Deep tunnelling of CD₃ in 5-methylfuran-2-carbaldehyde

The CD₃ group of 5-methylfuran-2-carbaldehyde (SMILES Cc1ccc(C=O)o1), with the dihedral O–C–C–O near 180°, turns about its C–C bond. In cm⁻¹, on 2π-periodic functions,

H = −2.81 d²/dφ² + V, V = 319(1 − cos 3φ)/2 − 10(1 − cos 6φ)/2.

V was fitted to MP2/def2-TZVP energies along a relaxed scan, and F = 2.81 comes from the reduced moment of inertia; the rounded numbers define H.

The ground state, of energy E₀, has period 2π/3. The lowest level whose state gains a phase exp(2πi/3) over that angle lies higher by δ. Bound δ without subtracting two energies. All claims are about this model, not about experiment.

Bounds on E₀, δ and the integrals M and R are rounded outwards (lower ones down, upper ones up), but the tabulated q± and ψ± to the nearest. Ratios, percentages and bounds on δ come from the printed numbers.

Put θ = 3φ, let ψ be the ground state, and write M = ∫ψ² dθ and R = ∫ψ⁻² dθ over one period. Write the other state as fψ, with f(θ + 2π) = exp(2πi/3)f(θ). Then δ = min 25.29∫ψ²|f′|²/∫ψ²|f|². Over any period f changes by √3|f|, so by Cauchy–Schwarz 3|f|² ≤ R∫ψ²|f′|², and δ ≥ 75.87/(MR). Since 4·10 < 319, V rises all the way from θ = 0 to π, and ψ falls. Now try f = 1 + (exp(2πi/3) − 1)t, with t(θ) = R⁻¹∫₀^θ ψ⁻². It has |f|² = 1 − 3t(1 − t), and ψ²t ≤ θ/R up to π, so ∫ψ²|f|² ≥ M − 3π²/R and δ ≤ 75.87/(MR − 3π²).

A rough E₀ is enough. With c = cos θ, exp(1.55c) has local energy 88.74077 − 120.3005c + 70.75923c² ≥ 37.6, which is Barta's lower bound. The state cos^6(θ/2) has ⟨c⟩ = 6/7 and energy 25.29·6²/44 + 319/14 − 10·13/(7·8) ≈ 20.69 + 22.79 − 2.32. So 37.6 ≤ E₀ ≤ 41.2.

Start at the barrier top with ψ = 1, ψ′ = 0, and follow ψ″ = qψ, q = (V − E₀)/25.29, into the well. By Sturm's comparison a larger q makes ψ larger. On 4 steps of 45°, use q₊ = (max V − 37.6)/25.29 or q₋ = (min V − 41.2)/25.29, with values of ψ± at each step's end:

θ | V | q₋ | q₊ | ψ₋ | ψ₊
180° to 135° | 319.0 to 267.3 | 8.940 | 11.13 | 5.28 | 6.90
135° to 90° | 267.3 to 149.5 | 4.282 | 9.082 | 32.2 | 77.1
90° to 45° | 149.5 to 41.7 | 0.02042 | 4.425 | 85.6 | 486
45° to 0° | 41.7 to 0.0 | −1.629 | 0.1628 | held | 1340

The first entries are cosh(2.990π/4) and cosh(3.336π/4). ψ₋ is held constant from the step on which it would turn down, since the true ψ keeps rising. Integrating exactly, M ≤ 2∫ψ₊² ≤ 1490000 and R ≤ 2∫ψ₋⁻² ≤ 0.672, which already proves δ ≥ 7.57×10⁻⁵ cm⁻¹. The table refines the steps, and its starred rows use 40.962 ≤ E₀ ≤ 40.963, from 9 plane waves and a Schur complement.

steps | M | R | δ | upper/lower | time
4 | [17800, 1490000] | [0.599, 0.672] | [7.57×10⁻⁵, 0.00714] | 94 | 1 ms
20 | [133000, 360000] | [0.6023, 0.6117] | [0.000344, 0.000948] | 2.8 | 2 ms
100 | [187000, 261000] | [0.6036, 0.6087] | [0.000477, 0.000673] | 1.41 | 8 ms
500 | [200000, 245000] | [0.6040, 0.6083] | [0.000509, 0.000629] | 1.24 | 30 ms
2500 | [202000, 242000] | [0.6040, 0.6082] | [0.000515, 0.000622] | 1.21 | 200 ms
2500* | [205100, 206600] | [0.607848, 0.607889] | [0.0006041, 0.0006088] | 1.0078 | 200 ms
20000* | [205760, 205950] | [0.6078652, 0.6078713] | [0.00060603, 0.00060675] | 1.0012 | 1.3 s

At 2500 steps the rough E₀ accounts for 96% of ln(upper/lower). In the end E₀ is known to 0.001 cm⁻¹ and δ to 7.2×10⁻⁷, or 0.12% of itself; subtraction would need both levels to 9 digits (uncertified, it gives 0.00060635). Half a tunnelling period of the CD₃ group in 5-methylfuran-2-carbaldehyde is about 2.8×10⁻⁸ s. Mathieu's deep-well formula 151.74·√(2/π)·s^(3/4)·exp(−4√s), with s = 319/25.29 ≈ 12.6137 and the term −10(1 − cos 6φ)/2 ignored, gives 0.000548, or 0.904 times the lower bound.

Gaps and ratios use the printed bounds unless stated. Intermediate decimals and uncertified values are each rounded from full precision. The final bounds are the row with 20000 steps, and the worked staircase is the first row.